An electron in an orthorhombic nanocrystal with 12 facets

In nm, the crystal is cut out by x + y ≤ 7, x + z ≤ 5 and y + z ≤ 6, with their images under all sign changes. Bound the lowest eigenvalue λ of the continuum −∇² with hard walls, and the confinement energy 38.1λ/m meV for an effective mass of m = 0.04 electron masses.

Bounds are rounded outwards (lower ones down, upper ones up). Gaps, percentages and energies in meV come from the printed bounds.

facet | copies | corners | area | distance from (0, 0, 0) | copies×area/distance
x + y = 7 | 4 | (3, 4, −2), (1, 6, 0), (3, 4, 2), (5, 2, 0) | 8√2 | 7√2/2 | 64/7
x + z = 5 | 4 | (3, −4, 2), (5, −2, 0), (5, 2, 0), (3, 4, 2), (0, 1, 5), (0, −1, 5) | 27√2 | 5√2/2 | 216/5
y + z = 6 | 4 | (−1, 6, 0), (−3, 4, 2), (0, 1, 5), (3, 4, 2), (1, 6, 0) | 17√2 | 3√2 | 68/3

The volume is 224/3 + 180 + 136 = 1172/3, and a ball of that volume has a lower level (Faber–Krahn), so λ ≥ 0.4799. A trial state that is constant on scaled copies of the surface gives λ ≤ π²Σ(area/distance)/(3×volume) ≈ π²×75.010/(3×390.67), at most 0.6317.

The section at height z or −z has the area S = 88 − 12z − 4z² for 0 ≤ z ≤ 2 and 120 − 44z + 4z² for 2 ≤ z ≤ 5. By Faber–Krahn in the plane it costs at least V = (2.4048255…)²π/S, so the lowest level of −f″ + Vf is a lower bound. With each slab's least V, integrate −f″ + Vf = 0.425f downwards from f(5) = 0:

down to z | largest S | V ≥ | −f′/f
4.75 | 1.250 | 14.5 | 5.11
4.5 | 3.000 | 6.05 | 2.97
4.25 | 5.250 | 3.46 | 2.17
4 | 8.000 | 2.27 | 1.72
3.75 | 11.25 | 1.61 | 1.41
3.5 | 15.00 | 1.21 | 1.19
3.25 | 19.25 | 0.943 | 1.02
3 | 24.00 | 0.757 | 0.879
2.75 | 29.25 | 0.621 | 0.761
2.5 | 35.00 | 0.519 | 0.660
2.25 | 41.25 | 0.440 | 0.569
2 | 48.00 | 0.378 | 0.488
1.75 | 54.75 | 0.331 | 0.414
1.5 | 61.00 | 0.297 | 0.346
1.25 | 66.75 | 0.272 | 0.283
1 | 72.00 | 0.252 | 0.224
0.75 | 76.75 | 0.236 | 0.167
0.5 | 81.00 | 0.224 | 0.112
0.25 | 84.75 | 0.214 | 0.057
0 | 88.00 | 0.206 | 0.0022

With no node and f still growing at the middle, λ ≥ 0.425. Among states even under x → −x, y → −y and z → −z, Liu's Crouzeix–Raviart bound (10125 faces) puts the first two levels above 0.506 and 1.28. Given the second, Lehmann–Goerisch turns each Ritz upper bound into a lower one, here with polynomials on 60 tetrahedra:

degree | functions | lower | upper | gap/upper | time
2 | 89 | 0.5297 | 0.5388 | 1.7% | 20 ms
3 | 288 | 0.53327 | 0.53354 | 0.051% | 50 ms
4 | 670 | 0.533371 | 0.533413 | 0.0079% | 0.1 s
6 | 2223 | 0.5333896 | 0.5333939 | 0.00081% | 0.6 s

With 0.5333896 ≤ λ ≤ 0.5333939, the energy is 508.053 to 508.058 meV, of which Faber–Krahn proves 90% and the slices 80%. The lowest level that is odd under x → −x lies in [1.12544, 1.12576], by the same method, so it is 563.92 to 564.24 meV higher. The lowest level that is odd under y → −y lies in [0.91639, 0.91656], by the same method, so it is 364.80 to 364.97 meV higher. The lowest level that is odd under z → −z lies in [1.19029, 1.19053], by the same method, so it is 625.69 to 625.93 meV higher.